Exactly solvable pieces for the spin-1 Heisenberg model on a modulated simple cubic lattice, J = (1/2, 1)

Spins 1 sit on an infinite simple cubic lattice with a periodic pattern of couplings. Its 3D cell has four sites (A1 to A4), and A3(1,0,0) is A3 shifted by (1,0,0) cells. Each cell's twelve bonds form two symmetry classes:
class 1, J₁ = 1/2: A1–A2, A1–A3(1,0,0), A1–A4, A2–A3(1,1,0), A2–A4(0,0,−1), A3–A4 (making a connected net)
class 2, J₂ = 1: A1–A2(1,0,1), A1–A3(1,1,1), A1–A4(1,1,0), A2–A3, A2–A4(0,1,0), A3–A4(−1,0,−1) (making a connected net)
H = Σ J Sᵢ·Sⱼ counts each bond once, with ħ = 1. Bound the ground-state energy per site, e.

Decimal bounds are rounded outwards (lower ones down, upper ones up). Gaps and percentages come from the printed numbers.

Let cₖ be the mean of ⟨S·S⟩ over class k. The classes have 3/2 and 3/2 bonds per site, so e = (3/4)c₁ + (3/2)c₂. An operator inequality on a small piece, averaged over its symmetry copies, constrains c₁ and c₂ in any state. Minimizing e under such constraints gives a lower bound. A piece's sites are numbered as listed, and a sum of spins shares its letter with its quantum number.

Single bonds allow −2 ≤ c₁, c₂ ≤ 1, so e ≥ −9/2, with the optimum c = (−2, −2).

Stars.
(a) On the four-arm star {A1, A2, A2(1,0,1), A4(1,1,0), A3(1,1,1)}, K = S₂+S₃+S₄+S₅ and T = S₁+K give S₁·K = (1/2)T(T+1) − (1/2)K(K+1) − 1, with minimum −5 at (K, T) = (4, 3) (next −4 at (3, 2), then −3 at (2, 1)). Its bonds 1–2 (class 1) and 1–3, 1–4, 1–5 (class 2) give c₁ + 3c₂ ≥ −5, which the last optimum's −8 violates.
(b) On the six-arm star {A1, A2, A4, A3(1,0,0), A2(1,0,1), A4(1,1,0), A3(1,1,1)}, K = S₂+…+S₇ and T = S₁+K give S₁·K = (1/2)T(T+1) − (1/2)K(K+1) − 1, with minimum −7 at (K, T) = (6, 5) (next −6 at (5, 4), then −5 at (4, 3)). Its bonds 1–2, 1–3, 1–4 (class 1) and 1–5, 1–6, 1–7 (class 2) give 3c₁ + 3c₂ ≥ −7, which the last optimum's −12 violates.
By (a) and (b), e = (3/8)(c₁ + 3c₂) + (1/8)(3c₁ + 3c₂) ≥ −15/8 − 7/8 = −11/4, now at c = (−1, −4/3).

Complete multipartite pieces.
(c) On the square {A1, A3, A2, A4} (opposite corners first), K = S₁+S₂, L = S₃+S₄ and T = K+L give K·L = (1/2)T(T+1) − (1/2)L(L+1) − (1/2)K(K+1), with minimum −6 at (K, L, T) = (2, 2, 0) (next −5 at (2, 2, 1)). Its bonds 1–3, 1–4, 2–4 (class 1) and 2–3 (class 2) give 3c₁ + c₂ ≥ −6, which the last optimum's −13/3 satisfies.
They gain nothing, as c = (−1, −4/3) still satisfies both inequalities kept for these pieces. The other is c₁ + 3c₂ ≥ −6, from equal weights on the square {A1, A2(1,0,0), A3(1,0,0), A4(1,1,0)} (opposite corners first).

Trial states give upper bounds.
Put A2 and A4 down and A1 and A3 up, reversing with each step along the first, second or third axis. Then 6 of 6 and 6 of 6 bonds are antiparallel, so c = (−1, −1) and e ≤ −9/4 = −2.25.
On each antiparallel bond, with i up and j down, now apply exp(−2iθ SˣᵢSʸⱼ), and write s = sin θ, u = cos θ. These gates commute, and a partner of spin S shortens a site's mean spin by u^(2S). Summing 2S over a site's partners gives m = 12. With g = uᵐ⁻¹, a gated bond's ⟨S·S⟩ is multiplied by gᵢgⱼ + s(gᵢ + gⱼ):
  c₁ = −u²² − 2su¹¹
  c₂ = −u²² − 2su¹¹
At s = 0.09, c ≈ (−1.08655, −1.08655) and e ≤ −2.4447.

Each row keeps the pieces above it, except in the last column. Gaps run from the exact fractions above to the −2.4447 of the gated state, relative to its magnitude.
pieces added | inequalities kept for these pieces (the strongest for each left side) | e ≥ | gap | e ≥ from these and single bonds
single bonds | 4 | −4.5000 | 84% | −4.5000
stars | 7 | −2.7500 | 12% | −2.7500
complete multipartite pieces | 2 | −2.7500 | 12% | −3.3750
The last column also rests on:
  for complete multipartite pieces, e = (3/32)(3c₁ + c₂) + (15/32)(c₁ + 3c₂) ≥ −9/16 − 45/16 = −27/8
Of the inequalities kept in all rows together, five aren't printed above, as no bound in the table needs them.

So −2.7500 ≤ e ≤ −2.4447. The gated state leaves slack 0.6538 in (a) and 0.4807 in (b). Multiplied by 3/8 and 1/8, that is 80% and 20% of the gap of 0.3053. With e ≤ −2.4447, single bonds and the lettered inequalities force −1.408 ≤ c₁ ≤ 0.222; −1.741 ≤ c₂ ≤ −0.926.

Varying J₁ alone also uses:
  3c₂ ≥ −4, from equal weights on the three-arm star {A1, A2(1,0,1), A4(1,1,0), A3(1,1,1)}
  3c₁ + c₂ ≥ −5, from equal weights on the four-arm star {A1, A2, A4, A3(1,0,0), A2(1,0,1)}
The bound is then a broken line:
J₁ | optimal c | e ≥
0 to 1 | (−1, −4/3) | −2 − (3/2)J₁
1 to 2 | (−4/3, −1) | −3/2 − 2J₁